The monomer–dimer gas on a three-dimensional net with coordination 3, 4 and 5

The infinite net has sites A to E in each cell (r₁,r₂,r₃). The bonds are A–A(0,0,1), A–C, A–C(0,−1,0), A–D, B–B(0,0,1), B–D(1,−1,0), B–E, C–E, C–E(0,−1,0), D–D(0,0,1) and their translates, where a bare letter means cell 0. Dimers cover bonds, no two sharing a site, with activity z = 1. Bound the pressure p = lim (ln Z)/N per site.

Bounds are rounded outwards (lower ones down, upper ones up). Gaps and percentages come from the printed numbers.

By Heilmann–Lieb the matching polynomial's roots are real, with squares x ≤ 4(5 − 1) = 16. So p is the mean of g(x) = ½ ln(1 + x), whose derivatives alternate in sign. By Godsil, ⟨xᵏ⟩ counts closed walks of length 2k on the tree of self-avoiding paths.

From A, the paths of 1, 2, … steps number 5, 17, 51, 150, 444, and the closed walks of 2, 4, … steps 5, 5² + 2×4 + 3×3 = 42, 5³ + 2×5×17 + 2×4² + 3×3² + 51 = 405, then 4167 and 44544.
From B, the paths of 1, 2, … steps number 4, 11, 32, 98, 308, and the closed walks of 2, 4, … steps 4, 4² + 3×3 + 2 = 27, 4³ + 2×4×11 + 3×3² + 2² + 32 = 215, then 1872 and 17305.
From C, the paths of 1, 2, … steps number 4, 12, 40, 120, 360, and the closed walks of 2, 4, … steps 4, 4² + 2×4 + 2×2 = 28, 4³ + 2×4×12 + 2×4² + 2×2² + 40 = 240, then 2288 and 23252.
From D, the paths of 1, 2, … steps number 4, 13, 42, 120, 354, and the closed walks of 2, 4, … steps 4, 4² + 4 + 3×3 = 29, 4³ + 2×4×13 + 4² + 3×3² + 42 = 253, then 2414 and 24283.
From E, the paths of 1, 2, … steps number 3, 9, 29, 92, 280, and the closed walks of 2, 4, … steps 3, 3² + 3×3 = 18, 3³ + 2×3×9 + 3×3² + 29 = 137, then 1187 and 11166.
With three rings of 4 bonds per cell, the mean first departs from that on the tree of all non-reversing paths at k = 4: 11952/5 − 8×3/5 = 11928/5.

For k = 0, 1, …, the moments mₖ = ⟨xᵏ⟩ begin 1, 4, 144/5, 250, 11928/5, 24110, 1266222/5, 13672252/5. The means of (16 − x)xᵏ begin 12, 176/5, 1054/5, 8072/5, 70298/5, 662578/5.

A Gauss, Radau or Lobatto rule replaces the spectrum by a few weighted nodes with the same moments up to order K, fixing none, one or both ends of x's range as nodes. The others are the roots of a polynomial that is orthogonal under the weight which vanishes at those ends. The rule integrates a Hermite interpolant of g, whose remainder has one sign, so rules with a node at 0 give lower bounds and the others upper bounds.
K = 1: Lobatto gives (3/4) g(0) + (1/4) g(16), so p ≥ 0.354.
   Gauss gives g(4), so p ≤ 0.805.
K = 2: Radau gives (4/9) g(0) + (5/9) g(36/5), so p ≥ 0.584.
   Radau gives (45/49) g(44/15) + (4/49) g(16) ≈ 0.629 + 0.116, so p ≤ 0.745.
K = 3: Lobatto gives 0.3826 g(0) + 0.58711 g(527/88) + 0.03025 g(16) ≈ 0 + 0.5708 + 0.0429, so p ≥ 0.613.
   Gauss, from the roots of 160x² − 1685x + 2132, gives 0.6668 g(1.471) + 0.3332 g(9.061) ≈ 0.302 + 0.385, so p ≤ 0.687.
K = 4: Radau, from the roots of 1066x² − 14640x + 38783, gives 0.2817 g(0) + 0.501258 g(3.58487) + 0.21708 g(10.149) ≈ 0 + 0.3816 + 0.2617, so p ≥ 0.643.
   Radau, from the roots of 8066x² − 74704x + 77439, gives 0.6049 g(1.189) + 0.38353 g(8.0722) + 0.01153 g(16) ≈ 0.2370 + 0.4229 + 0.0163, so p ≤ 0.677.
K = 5: Lobatto, from the roots of 77439x² − 966140x + 2234227, gives 0.2553 g(0) + 0.4787 g(3.066) + 0.2615 g(9.410) + 0.004468 g(16) ≈ 0 + 0.336 + 0.306 + 0.006, so p ≥ 0.648.
   Gauss, from the roots of 54619x³ − 927160x² + 3851647x − 2359130, gives 0.4753 g(0.7379) + 0.3747 g(5.403) + 0.1500 g(10.83) ≈ 0.1313 + 0.3479 + 0.1853, so p ≤ 0.665.
K = 6: Radau, from the roots of 1179565x³ − 23772138x² + 134667865x − 187342569, gives 0.2051 g(0) + 0.40069 g(2.0696) + 0.28510 g(6.8027) + 0.10915 g(11.281) ≈ 0 + 0.22470 + 0.29286 + 0.13688, so p ≥ 0.6544.
   Radau, from the roots of 22816843x³ − 358949982x² + 1346285087x − 713174183, gives 0.4403 g(0.6319) + 0.37338 g(4.8041) + 0.184595 g(10.2958) + 0.001716 g(16) ≈ 0.10782 + 0.32831 + 0.22377 + 0.00243, so p ≤ 0.6624.

Gaps are relative to the last row's midpoint, p ≈ 0.658, and some odd K are skipped.
K | p ≥ | p ≤ | gap/p
6 | 0.6544 | 0.6624 | 1.2%
7 | 0.6555 | 0.6596 | 0.62%
8 | 0.6569 | 0.6590 | 0.32%
10 | 0.65758 | 0.65814 | 0.085%
12 | 0.65775 | 0.65791 | 0.024%
14 | 0.657800 | 0.657844 | 0.0067%
15 | 0.657805 | 0.657830 | 0.0038%
These rules and 15 exact moments took 5 s. The Mayer series begins 2 − 36/5 + 125/3 − 1491/5 ≈ −261.7, with growing terms. Over a range of z, K = 8 gives:
z | p ≥ | p ≤
1/4 | 0.298380 | 0.298400
1/2 | 0.45744 | 0.45772
1 | 0.6569 | 0.6590
2 | 0.8899 | 0.8987
4 | 1.146 | 1.173
10 | 1.508 | 1.574

The covered share of the sites is ρ = ⟨zx/(1 + zx)⟩. Its derivatives in x alternate too, and the rules without the top node are Padé approximants. These are the first few.
ρ ≤ 4z/(1 + 4z) = 0.8000
ρ ≥ 20z/(5 + 36z) ≥ 0.4878
ρ ≤ (640z + 2132z²)/(160 + 1685z + 2132z²) ≤ 0.6971
ρ ≥ (21320z + 139296z²)/(5330 + 73200z + 193915z²) ≥ 0.5895
ρ ≤ (1092380z + 10678064z² + 11795650z³)/(273095 + 4635800z + 19258235z² + 11795650z³) ≤ 0.6553
K = 15 gives 0.63249 ≤ ρ ≤ 0.63271. The Bethe approximation, which ignores rings, gives p ≈ 0.65712, and that lies 0.10% of p below the lower bound.